Handy–Bessis bounds for a superconducting island with Josephson energy −8 cos φ − 25 cos 2φ − 12 sin 3φ

A superconducting island has H = 4n² + V in units of its charging energy e²/2C, with V = −8 cos φ − 25 cos 2φ − 12 sin 3φ. The phase φ has period 2π, and n = −i d/dφ counts Cooper pairs, with no cut-off. V has a local minimum of −37.9 at φ ≈ 0.252; a local minimum of −22.4 at φ ≈ 2.86; a local maximum of 16.5 at φ ≈ −2.09; a local maximum of 37.2 at φ ≈ 1.61. Bound the lowest level, E₀.

Bounds, including derived ones, are rounded outwards (lower ones down, upper ones up). Widths come from the printed numbers.

The lowest state has no node, so cₜ = ∫ψ cos tφ dφ and sₜ = ∫ψ sin tφ dφ are the moments of a positive measure. For a test function h, (H − E)h = R with
  R = −4h″ + (−8 cos φ − 25 cos 2φ − 12 sin 3φ − E)h.
At E = E₀, ∫Rψ dφ = 0. Taking h = cos tφ and sin tφ gives
  −12.5cₜ₊₂ − 4cₜ₊₁ + [4t² − E]cₜ − 4cₜ₋₁ − 12.5cₜ₋₂ − 6sₜ₊₃ + 6sₜ₋₃ = 0
  6cₜ₊₃ − 6cₜ₋₃ − 12.5sₜ₊₂ − 4sₜ₊₁ + [4t² − E]sₜ − 4sₜ₋₁ − 12.5sₜ₋₂ = 0
With c₀ = 1, in terms of E, c₁, s₁, c₂, s₂ and c₃,
  s₃ = (−E − 8c₁ − 25c₂)/12
  c₄ = (−25E − 200c₁ − 396s₁ + 24Es₁ − 481c₂ + 96s₂)/144
  s₄ = (−8 − 17c₁ − 2Ec₁ − 8c₂ − 12s₂ − 25c₃)/12
  c₅ = (−200 − 8E − 345c₁ − 50Ec₁ + 96s₁ − 400c₂ − 684s₂ + 24Es₂ − 625c₃)/144
  s₅ = (−3600 + 625E + 3848c₁ + 8172s₁ − 600Es₁ + 16633c₂ − 288Ec₂ − 2400s₂ − 1152c₃)/1728

Their Toeplitz matrix must be positive. Where that fails, some h has R > 0, which the integral above forbids at E₀. At E = −27,
  h = 68 − 50 cos φ + 30 sin φ + 40 cos 2φ − 20 sin 2φ + cos 3φ + 20 sin 3φ
  h″ = 50 cos φ − 30 sin φ − 160 cos 2φ + 80 sin 2φ − 9 cos 3φ − 180 sin 3φ
  R = 1416 − 1521.5 cos φ + 895 sin φ + 36 cos 2φ − 760 sin 2φ + 528 cos 3φ + 149 sin 3φ − 324 cos 4φ + 470 sin 4φ − 132.5 cos 5φ − 490 sin 5φ + 120 cos 6φ − 6 sin 6φ
R is positive, with minimum 25 at φ ≈ 0.198. As h > 0 too, the local energy E + R/h exceeds E, and E₀ > −27 (Barta).
The table has the best bounds found as more moments are used, each with an exactly checked h. Diagonalization guides the search for E. The interval's width is relative to the first excitation energy, E₁ − E₀ ≈ 14.6.

moments up to | matrix size | E₀ | width | seconds
harmonic 4 | 5 | [−36.1, 17.9] | 3.7 | 0.03
harmonic 6 | 7 | [−25.5, 2.4] | 1.9 | 0.04
harmonic 8 | 9 | [−22.2, −20.0] | 0.15 | 0.06
harmonic 10 | 11 | [−21.42, −21.17] | 0.017 | 0.08
harmonic 12 | 13 | [−21.307, −21.284] | 0.0016 | 0.1
harmonic 14 | 15 | [−21.2964, −21.2948] | 1.1×10⁻⁴ | 0.2
harmonic 16 | 17 | [−21.295612, −21.295534] | 5.3×10⁻⁶ | 0.2
harmonic 20 | 21 | [−21.2955731, −21.2955729] | 1.4×10⁻⁸ | 0.4

E₀ is concave in the coefficient of cos φ in V, with slope ⟨cos φ⟩. The same method gives E₀ ≥ −24.043855 at −11 and E₀ ≥ −18.552611 at −5. The chords to E₀ ≤ −21.2955729 at −8 put ⟨cos φ⟩ in [0.9143, 0.9161], and diagonalization gives 0.9152.

Perturbation theory about the free island multiplies its lowest state by 1 + h₁ + h₂ + …, with
  h₁ = (96 cos φ + 75 cos 2φ + 16 sin 3φ)/48
  h₂ = (144000 cos φ + 62400 sin φ + 9216 cos 2φ + 15360 sin 2φ + 16000 cos 3φ + 5625 cos 4φ + 3840 sin 4φ + 2496 sin 5φ − 256 cos 6φ)/18432
Its partial sums, of the terms as rounded, compare with the best bounds on E₀ as follows.

order | energy term | sum | (sum − nearer bound)/(E₁ − E₀)
0 and 1 | 0 | 0 | 1.5
2 | −945/32 ≈ −29.53 | −29.53 | −0.56
3 | −37.5 | −67.03 | −3.1
4 | ≈ −74.66 | −141.69 | −8.2
5 | ≈ 125.71 | −15.98 | 0.36
6 | ≈ 1043.47 | 1027.49 | 72

Let E* be the lowest level for V = −8 cos φ − 25 cos 2φ − 6 sin 3φ. With test functions h,
  R = −4h″ + (−8 cos φ − 25 cos 2φ − 6 sin 3φ − E)h
  −12.5cₜ₊₂ − 4cₜ₊₁ + [4t² − E]cₜ − 4cₜ₋₁ − 12.5cₜ₋₂ − 3sₜ₊₃ + 3sₜ₋₃ = 0
  3cₜ₊₃ − 3cₜ₋₃ − 12.5sₜ₊₂ − 4sₜ₊₁ + [4t² − E]sₜ − 4sₜ₋₁ − 12.5sₜ₋₂ = 0
  s₃ = (−E − 8c₁ − 25c₂)/6
  c₄ = (−25E − 200c₁ − 198s₁ + 12Es₁ − 589c₂ + 48s₂)/36
  s₄ = (−8 − 17c₁ − 2Ec₁ − 8c₂ − 6s₂ − 25c₃)/6
At E = −25,
  h = 42 − 40 cos φ + 26 sin φ + 20 cos 2φ − 20 sin 2φ + cos 3φ + 10 sin 3φ
  h″ = 40 cos φ − 26 sin φ − 80 cos 2φ + 80 sin 2φ − 9 cos 3φ − 90 sin 3φ
  R = 930 − 1028.5 cos φ + 974 sin φ − 152 cos 2φ − 844 sin 2φ + 481 cos 3φ + 113 sin 3φ − 176 cos 4φ + 330 sin 4φ − 72.5 cos 5φ − 185 sin 5φ + 30 cos 6φ − 3 sin 6φ
R is positive, with minimum 12 at φ ≈ −0.00235. Also h > 0, so E* > −25.
At E = −14,
  h = 3.2 − 6 cos φ − 1.1 sin φ + 2 cos 2φ + 0.8 sin 2φ − cos 3φ − 0.5 sin 3φ
  h″ = 6 cos φ + 1.1 sin φ − 8 cos 2φ − 3.2 sin 2φ + 9 cos 3φ + 4.5 sin 3φ
  R = 45.3 − 56.5 cos φ − 36.5 sin φ + 11.3 cos 2φ + 48.4 sin 2φ + 17 cos 3φ − 33.65 sin 3φ − 24.3 cos 4φ + 10 sin 4φ + 14.9 cos 5φ + 0.25 sin 5φ − 1.5 cos 6φ + 3 sin 6φ
R is positive, with minimum 0.48 at φ ≈ 0.636. Here h changes sign at φ ≈ −0.787 and 1.08. Kept only where h < 0, so that hR < 0, the test function is a trial state of energy below E, so E* < −14.
Moments up to harmonic 20 put E* in [−19.8334810, −19.8334809], and E* − E₀ in [1.4620919, 1.4620922].